An infinite linear chain of O, with a cell of 1.9 bohr and model ions

The chain runs along x with period a = 1.9 bohr, and each cell holds O at (0, 0, 0), given as (x/a, y, z) with y and z in bohr. The atoms are clamped model ions, with Z = 6, r_c = 0.55 for O. They repel as point charges, and attract an electron by −Z[erf(2r/r_c + 2) + erf(2r/r_c − 2)]/2r. Electrons, N = 6 per cell, move in all of three-dimensional space with kinetic energy p²/2 and repulsion 1/r (atomic units). Bound the ground-state energy per cell, e, in the limit of long periodic supercells. Then do the same for a second geometry (linear chain), with N = 6. That chain runs along x with period a = 3.4 bohr, and each cell holds O at (0, 0, 0), given as (x/a, y, z) with y and z in bohr.

Bounds are rounded outwards (lower ones down, upper ones up). Gaps, percentages and bounds on energy differences come from the printed numbers.

From below. Replace the repulsion by erf(r/s)/r with s = 0.91, which is smaller and has a positive Fourier transform. Its energy then lies above its tangent at any reference charge (Onsager). Neutralize each ion by Gaussian clouds ∝ exp(−r²/w²), with the charges 4.6 (w = 1.1) + 1.4 (w = 2.4). The electrons become independent, and a cloud of charge q adds q erf(r/√(w² + s²))/r to its ion's potential, which makes it short-ranged:

r | 0.3 | 0.5 | 1 | 2 | 3
O | 2.2 | −0.68 | −2.2 | −0.30 | −0.050

The constants per cell are −N/(s√π) = −3.720 for the electrons' self-energy, −9.541 for the clouds', and 4.532 from the leftover repulsions Σqq′ erfc(d/√(w² + w′² + s²))/d between sites at distance d. They come from these pairs, at unrounded d:

pair | d | number per cell | energy
O–O | 1.900 | 1 | 4.250
O–O | 3.800 | 1 | 0.265
O–O | 5.700 | 1 | 0.016
others | – | – | 0.0008

Neumann walls can only lower the levels, so cut space at a centred tube of cross-section 8 × 8. Outside it the potential exceeds −0.024, and electrons that find no lower level are placed at that floor. Each screened ion's potential is negative from the walls on, so adding its mirror images lowers the potential inside and makes it periodic. Those bands are certified with 1466 cosine and plane waves, where a Schur complement for the others costs 0.0029, and on 38 k-points, where concavity in k costs 0.0057. With both allowances they sum to at least −4.714, and the occupied ones, with all but the farthest waves' part of that complement, are:

band | parity | near k = 0 | sampled range | electrons | energy
1 | even in y, even in z | −1.984 | −1.984 to −0.942 | 2 | −3.152
2 | odd in y, even in z | −0.739 | −0.739 to 0.554 | 1.47 | −0.727
3 | even in y, odd in z | −0.739 | −0.739 to 0.554 | 1.47 | −0.727
4 | even in y, even in z | −0.075 | −0.298 to 0.378 | 0.74 | −0.094
The floor takes the other 0.32 of the 6 electrons, with energy −0.008. The energies total −4.708. Concavity, the farthest waves and rounding take off another 0.006.

From above. Take Bloch orbitals that vanish on the walls (1281 waves, periodic parts frozen around each of 13 k-points). Confining the electric field to the tube can only raise its energy (Thomson), which bounds the electrostatics by an Ewald sum over mirror images, whose cores only repel. The freezing damps exchange at separation r by no more than a factor 1 − (r/13)², and what lies beyond is negative and dropped.

trial state | kinetic | ions and Hartree ≤ | exchange ≤ | e ≤ | time
unpolarized | 7.641 | −15.160 | −2.814 | −10.33 | 3 s

The lower bound depends on the clouds as follows, each with its own s. The sums list the three constants in the order above, and gaps are relative to the trial state's exchange energy.

clouds | s | constants + bands | e ≥ | gap to −10.33, over 2.814 | time
points (w = 0) | 1.6 | −2.116 − 12.694 + 1.771 − 3.801 | −16.84 | 231% | 2 s
6 (w = 1.4) | 0.93 | −3.640 − 9.285 + 4.290 − 4.866 | −13.51 | 113% | 2 s
4.6 (w = 1.1) + 1.4 (w = 2.4) | 0.91 | −3.720 − 9.541 + 4.532 − 4.714 | −13.45 | 111% | 2 s

At fixed clouds, s trades two losses, measured here in the best trial state: the dropped repulsion erfc(r/s)/r, mirror images included, and the energy of the density's fluctuations about its mean.

s | dropped repulsion | fluctuations | constants + bands | e ≥
0.41 | 0.247 | 5.65 | −8.256 − 10.464 + 3.862 − 2.189 | −17.05
0.64 | 0.625 | 2.91 | −5.289 − 10.092 + 4.110 − 3.045 | −14.32
0.91 | 1.30 | 1.62 | −3.720 − 9.541 + 4.532 − 4.714 | −13.45
1.1 | 1.91 | 1.16 | −3.077 − 9.117 + 4.905 − 6.377 | −13.67
1.4 | 3.04 | 0.742 | −2.418 − 8.437 + 5.598 − 9.488 | −14.75

The walls can also be moved in. The spreads are the electrons' uncertified rms y and z.

tube | potential outside ≥ | e ≥ (Neumann) | spread | e ≤ (Dirichlet) | spread
5 × 5 | −0.26 | −14.01 | some at the floor | −9.84 | 0.817, 0.829
6 × 6 | −0.12 | −13.59 | some at the floor | −10.09 | 0.909, 0.909
8 × 8 | −0.024 | −13.45 | some at the floor | −10.33 | 0.982, 0.982

So −13.45 ≤ e ≤ −10.33, a gap of 0.520 per electron. Per cell it is 111% of the trial exchange energy and 30% of the upper bound's size. Narrowing the tube to 5 × 5 costs 0.56 below and 0.49 above, and there the proved floor outside, which is not sharp, limits the Fermi level. At s = 0.91 the two losses make up 41.7% and 51.9% of the gap, and the band sum's allowances 0.3%, which leaves 6.1% for the rest.

The second chain. With s = 1.2 and the clouds 3.2 (w = 1.1) + 2.8 (w = 1.7), the pair terms include 0.429 from 1 O–O at 3.400. In a tube of 8 × 8, the floor outside is −0.0057 and the bands fill to −0.100:

band | parity | near k = 0 | sampled range | electrons | energy
1 | even in y, even in z | −1.196 | −1.196 to −0.972 | 2 | −2.196
2 | even in y, even in z | 0.020 | −0.477 to 0.050 | 1.09 | −0.366
3 | odd in y, even in z | −0.262 | −0.262 to −0.009 | 1.46 | −0.290
4 | even in y, odd in z | −0.262 | −0.262 to −0.009 | 1.45 | −0.290
The energies total −3.142. Concavity, the farthest waves and rounding take off another 0.006.

trial state | kinetic | ions and Hartree ≤ | exchange ≤ | e ≤ | time
unpolarized | 5.131 | −14.894 | −2.268 | −12.03 | 1 s

clouds | s | constants + bands | e ≥ | gap to −12.03, over 2.268 | time
points (w = 0) | 1.8 | −1.881 − 11.284 + 0.080 − 2.898 | −15.99 | 175% | 1 s
6 (w = 1.4) | 1.2 | −2.821 − 8.773 + 0.401 − 3.232 | −14.43 | 106% | 1 s
3.2 (w = 1.1) + 2.8 (w = 1.7) | 1.2 | −2.821 − 8.882 + 0.430 − 3.148 | −14.43 | 106% | 1 s

s | dropped repulsion | fluctuations | constants + bands | e ≥
0.54 | 0.220 | 4.19 | −6.269 − 10.128 + 0.243 − 1.052 | −17.21
0.84 | 0.540 | 2.14 | −4.030 − 9.617 + 0.305 − 1.678 | −15.02
1.2 | 1.10 | 1.17 | −2.821 − 8.882 + 0.430 − 3.148 | −14.43
1.5 | 1.67 | 0.782 | −2.257 − 8.246 + 0.584 − 4.768 | −14.69
1.8 | 2.30 | 0.555 | −1.881 − 7.633 + 0.785 − 6.513 | −15.25

tube | potential outside ≥ | e ≥ (Neumann) | spread | e ≤ (Dirichlet) | spread
5 × 5 | −0.16 | −14.82 | 1.02, 1.02 | −11.42 | 0.859, 0.859
6 × 6 | −0.055 | −14.55 | 1.04, 1.04 | −11.82 | 0.932, 0.932
8 × 8 | −0.0057 | −14.43 | 1.04, 1.04 | −12.03 | 1.02, 1.02

So −14.43 ≤ e ≤ −12.03, a gap of 0.400 per electron. Per atom, the second energy minus the first lies between −4.10 and 1.42, though the upper bounds alone differ by −1.70.